Building the Kantorovich potential of four electrons on 11 sites of a triangular lattice

A finite lattice model has four electrons, at most one per site. Along two unit vectors at 60°, the sites are A (4,0), B (2,1), C (3,1), D (1,2), E (2,2), F (0,3), G (1,3), H (2,3), J (0,4), K (1,4), L (2,4):

       A
    B C
   D E
  F G H
   J K L

The Coulomb pair energy 60/r is rounded to w = 60, 35, 30, 23, 20, 17, 17, 15 at squared distances r² = 1, 3, 4, 7, 9, 12, 13, 16. The mean occupations are ρ = A 0.1, B 0.2, C 0.2, D 0.4, E 0.35, F 0.4, G 0.95, H 0.4, J 0.4, K 0.4, L 0.2. A plan is a mixture of configurations (lists of occupied sites) with these means, and V is the least mean repulsion of any plan. No quantum state with these occupations has less.

The pair energies are
   B  C  D  E  F  G  H  J  K  L
A 35 60 23 30 17 20 23 15 17 17
B    60 60 60 30 35 30 23 23 20
C       35 60 23 30 35 20 23 23
D          60 60 60 35 35 30 23
E             35 60 60 30 35 30
F                60 30 60 35 23
G                   60 60 60 35
H                      35 60 60
J                         60 30
K                            60

Given any potential u on the sites, call a configuration's repulsion minus its sum of u its net energy. If c is the lowest of the 330 net energies, averaging gives V ≥ c + Σ u_i ρ_i. Start from u = 0. The lowest configuration is ABJL, so V ≥ c = 35 + 15 + 17 + 23 + 20 + 30 = 140.

If every lowest configuration has at most k electrons in a set S, but ρ(S) > k, raising u on S by δ gains δ(ρ(S) − k), until a fuller configuration ties. Each step scans many sets for an S with a large gain. It lists the configurations that are lowest, then one that ties with them soonest and its present net energy.
1. S = CGHK has ρ = 1.95 but gets none from ABJL. ABFK has 1 there, at 157, so δ = 17. Now u = (0, 0, 17, 0, 0, 0, 17, 17, 0, 17, 0), c = 140, V ≥ 173.15.
2. S = BDEFGHJKL has ρ = 3.7 but gets 3 from ABFK, ABJL. BFHK has 4 there, at 208 − 17 − 17 = 174, so δ = 34. Now u = (0, 34, 17, 34, 34, 34, 51, 51, 34, 51, 34), c = 38, V ≥ 196.95.
3. S = EGH has ρ = 1.7 but gets at most 1 from ABFK, ABJL, BFHK, BFKL. ABGH has 2 there, at 203 − 34 − 51 − 51 = 67, so δ = 29. Now u = (0, 34, 17, 34, 63, 34, 80, 80, 34, 51, 34), c = 9, V ≥ 217.25.
4. S = DFGJK has ρ = 2.55 but gets at most 2 from ABGH, BFHK. AFGK has 3 there, at 209 − 34 − 80 − 51 = 44, so δ = 35. Now u = (0, 34, 17, 69, 63, 69, 115, 80, 69, 86, 34), c = −61, V ≥ 236.5.
5. S = DEFGHJL has ρ = 3.1 but gets 2 from AFGK, BFGK, BFHK. BGHJ has 3 there, at 243 − 34 − 115 − 80 − 69 = −55, so δ = 6. Now u = (0, 34, 17, 75, 69, 75, 121, 86, 75, 86, 40), c = −73, V ≥ 243.1.
6. S = CEL has ρ = 0.75 but gets none from AFGK, BFGK, BFHK, BGHJ. CFGK has 1 there, at 231 − 17 − 75 − 121 − 86 = −68, so δ = 5. Now u = (0, 34, 22, 75, 74, 75, 121, 86, 75, 86, 45), c = −73, V ≥ 246.85.
7. S = BCDE has ρ = 1.15 but gets at most 1 from AFGK, BFGK, BFHK, BGHJ, CFGK, DGJL. CDGK has 2 there, at 238 − 22 − 75 − 121 − 86 = −66, so δ = 7. Now u = (0, 41, 29, 82, 81, 75, 121, 86, 75, 86, 45), c = −80, V ≥ 247.9.
8. S = ADEFGH has ρ = 2.6 but gets 2 from BFGK, BFHK, BGHJ, CDGK, CFGK, DGJL. ADGK has 3 there, at 210 − 82 − 121 − 86 = −79, so δ = 1. Now u = (1, 41, 29, 83, 82, 76, 122, 87, 75, 86, 45), c = −82, V ≥ 248.5.
9. S = EJK has ρ = 1.15 but gets 1 from ADGK, BFGK, BFHK, BGHJ, CDGK, CFGK, DFHK, DGHJ, DGJL, EFGL. EFGK has 2 there, at 285 − 82 − 76 − 122 − 86 = −81, so δ = 1. Now u = (1, 41, 29, 83, 83, 76, 122, 87, 76, 87, 45), c = −83, V ≥ 248.65.
10. S = ACEH has ρ = 1.05 but gets at most 1 from ADGK, BFGK, BFHK, BGHJ, CDGK, CFGK, DFHK, DGHJ, DGJL, EFGK, EFGL. ADHJ has 2 there, at 166 − 1 − 83 − 87 − 76 = −81, so δ = 2. Now u = (3, 41, 31, 83, 85, 76, 122, 89, 76, 87, 45), c = −85, V ≥ 248.75.

The lowest configurations can now be mixed into ρ, and such a plan attains the bound:
probability | configuration | repulsion | sum of u
0.2 | BGHJ | 35 + 30 + 23 + 60 + 60 + 35 = 243 | 328
0.2 | EFGL | 35 + 60 + 30 + 60 + 23 + 35 = 243 | 328
0.15 | CDGK | 35 + 30 + 23 + 60 + 30 + 60 = 238 | 323
0.15 | DGHJ | 60 + 35 + 35 + 60 + 60 + 35 = 285 | 370
0.15 | EFGK | 35 + 60 + 35 + 60 + 35 + 60 = 285 | 370
0.05 | ADGK | 23 + 20 + 17 + 60 + 30 + 60 = 210 | 295
0.05 | ADHJ | 23 + 23 + 15 + 35 + 35 + 35 = 166 | 251
0.05 | CFGK | 23 + 30 + 23 + 60 + 35 + 60 = 231 | 316
Hence V = 0.2·243 + 0.2·243 + 0.15·238 + 0.15·285 + 0.15·285 + 0.05·210 + 0.05·166 + 0.05·231 = 248.75, which is 68.85 below the mean field, Σ_{i<j} w_ij ρ_i ρ_j = 317.6. Relative to that 68.85, the gap was 158% initially, 75% after step 2, 8.2% after step 5, 0.36% after step 8 and 0.15% after step 9.

An error in the potential leaves the bound valid, at this price:
change | a lowest configuration | change in c | change in Σ u_i ρ_i | loss
u_G + 5 | ADGK | −5 | 4.75 | 0.25
u_G − 5 | ADHJ | 0 | −4.75 | 4.75
u_F + 5 | BFHK | −5 | 2 | 3
u_F − 5 | ADGK | 0 | −2 | 2
u_J + 5 | ADHJ | −5 | 2 | 3
u_J − 5 | ADGK | 0 | −2 | 2
u_E + 5 | EFGK | −5 | 1.75 | 3.25
u_E − 5 | ADGK | 0 | −1.75 | 1.75